Casimir bounds for Cr₄Gd as an edge-capped cubane

Sites 1, 2, 3, 4 are Cr³⁺ (s = 3/2); site 5 is Gd³⁺ (s = 7/2). H = Σ J Sᵢ·Sⱼ over 8 bonds (model values, cm⁻¹):
J = 6 on 1–2, 1–3, 1–4, 2–3, 2–4, 3–4
J = 2 on 1–5, 2–5
Bound E₀, the lowest of its 2048 energies, by splitting H into solvable pieces.

Bounds are rounded outwards (lower ones down, upper ones up). Gaps, the slack and its shares come from the printed numbers.

If H is a sum of pieces, E₀ is at least the sum of their lowest eigenvalues. S(A) sums the spins on the sites A, so S(A)² = Σ s(s+1) + 2Σ Sᵢ·Sⱼ. Two such spins of sizes a and b, coupled to c (written a ⊗ b → c), have S(A)·S(B) = [c(c+1) − a(a+1) − b(b+1)]/2. Images are under the 4 symmetries generated by (3 4) and (1 2).

Minimizing each bond, E₀ ≥ −6×6×(3/2)×(3/2 + 1) − 2×2×(3/2)×(7/2 + 1) = −162. That would need S₁·S(2,3,4,5) = −3×3.75 − 6.75 = −18, below its minimum −13.5.

A star is a site with some of its neighbours. A linear program shares the couplings among stars:
  2 S₁·S(2,3,4,5) ≥ −2×(3/2)×(8 + 1) = −27; likewise S₂·S(1,3,4,5)
  S₁·S(2,3,4) ≥ −(3/2)×(9/2 + 1) = −8.25; likewise S₂·S(1,3,4)
  3 S₃·S(1,2,4) ≥ −3×(3/2)×(9/2 + 1) = −24.75; likewise S₄·S(1,2,3)
Pairs in several pieces get their full J: 2×2 + 2×1 = 6 on 1–2; 3 + 2 + 1 = 6 on 1–3; 2×3 = 6 on 3–4 (and pairs equivalent by symmetry). So E₀ ≥ −2×27 − 2×8.25 − 2×24.75 = −120. No weights do better: ⟨Sᵢ·Sⱼ⟩ = −2.25 on 1–2, 3–4; −3 on 1–3, 1–4, 2–3, 2–4; −5.25 on 1–5, 2–5 obeys all such inequalities at this energy. But it makes S(1,2,3,4)² = 15 + 2×(−2×2.25 − 4×3) = −18, below its minimum 0.

Adding triangles and tetrahedra:
  3 S(1,2,3,4)² ≥ 0
  2 S₅·S(1,2) ≥ −2×3×(7/2 + 1) = −27
Subtract the squares' s(s+1) terms, 12×3.75 = 45. So E₀ ≥ −27 − 45 = −72. Bicliques such as S(1,2)·S(3,4,5) gain nothing.

S(A)², S(B)² and S(A)·S(B) commute, so mixed pieces are solvable too, bonded or not:
  2 S(1,2)·S(3,4,5) + 1.4 S(1,2)² + 0.3 S(3,4,5)² is least at 3 ⊗ 13/2 → 7/2: 2×(−22.5) + 1.4×12 + 0.3×48.75 = −13.575
  1.6 S₁·S(2,3,4) + 1.2 S(2,3,4)² is least at 3/2 ⊗ 3/2 → 0: 1.6×(−3.75) + 1.2×3.75 = −1.5 [2 images]
  −0.6 S₅·S(3,4) + 0.3 S(3,4)² is least at 7/2 ⊗ 3 → 13/2: −0.6×10.5 + 0.3×12 = −2.7
Pairs in several pieces get their full J: 2.8 + 2×1.6 = 6 on 1–2; 2.4 + 2 + 1.6 = 6 on 1–3; 2×2.4 + 2×0.6 = 6 on 3–4; 0.6 − 0.6 = 0 on 3–5 (and pairs equivalent by symmetry). Subtract the squares' s(s+1) terms, 11.2×3.75 + 0.3×15.75 = 46.725. So E₀ ≥ −13.575 − 2×1.5 − 2.7 − 46.725 = −66.

Any state's mean energy bounds E₀ from above. A collinear state with 3, 4, 5 down frustrates 1–2, 3–4 and gives −4×13.5 − 2×10.5 + 2×13.5 = −48. In a coupled state Sᵢ acts as gᵢS(A) (projection theorem), with g = 1 at first. Joining A to B adds the energy K times the product S(A)·S(B), where K = Σ J gᵢgⱼ over the bonds between them:
  Align S(1,2) to 3: g = 1/2, inner bonds 6×2.25 = 13.5.
  Align S(3,4,5) to 13/2: g = 3/13 for s = 3/2 and 7/13 for s = 7/2, inner bonds 6×2.25 = 13.5.
  S(1,2) with S(3,4,5), 3 ⊗ 13/2 → 7/2: product (15.75 − 12 − 48.75)/2 = −22.5, K = 4×6×(3/13)×(1/2) + 2×2×(1/2)×(7/13) = 50/13, energy −1125/13.
So E₀ ≤ 2×13.5 − 1125/13 = −774/13, with S = 7/2.

method | certified E₀ | relative gap to −61.555
8 bonds | ≥ −162.000 | 163%
+ 31 stars | ≥ −120.000 | 95%
+ 6 triangles and tetrahedra | ≥ −72.000 | 17%
+ 6 bicliques | ≥ −72.000 | 17%
4 pieces as above | ≥ −66.000 | 7.2%
SDP, ⟨O†O⟩ ≥ 0 for O linear in the spins (5 moments, <0.1 s) | ≥ −75.741 | 23%
SDP, O quadratic (27 moments, <0.1 s) | ≥ −61.933 | 0.61%
collinear | ≤ −48.000 | 22%
coupled | ≤ −59.538 | 3.3%
diagonalization (blocks ≤ 44, <0.1 s) | −61.556 to −61.555 | 0

Uncertified ⟨Sᵢ·Sⱼ⟩, averaged over images, in the ground state (coupled state in brackets): 2.25 (2.25) on 1–2, −2.80 (−2.60) on 1–3, −5.37 (−6.06) on 1–5, 2.25 (2.25) on 3–4. The last split's slack, −61.555 + 66 = 4.445, divides among its pieces by how far their means in that state (from unrounded correlations) exceed their minima:
piece | mean | minimum | share with images
1.6 S₁·S(2,3,4) + 1.2 S(2,3,4)² | 0.14 | −1.5 | 74%
2 S(1,2)·S(3,4,5) + 1.4 S(1,2)² + 0.3 S(3,4,5)² | −12.75 | −13.575 | 19%
−0.6 S₅·S(3,4) + 0.3 S(3,4)² | −2.35 | −2.7 | 8%
Rounding makes the shares total 101%.

Diagonalization finds S = 7/2 for the ground state. It puts other total spins, led by 5/2, above −59.934, so at least 1.621 cm⁻¹ higher.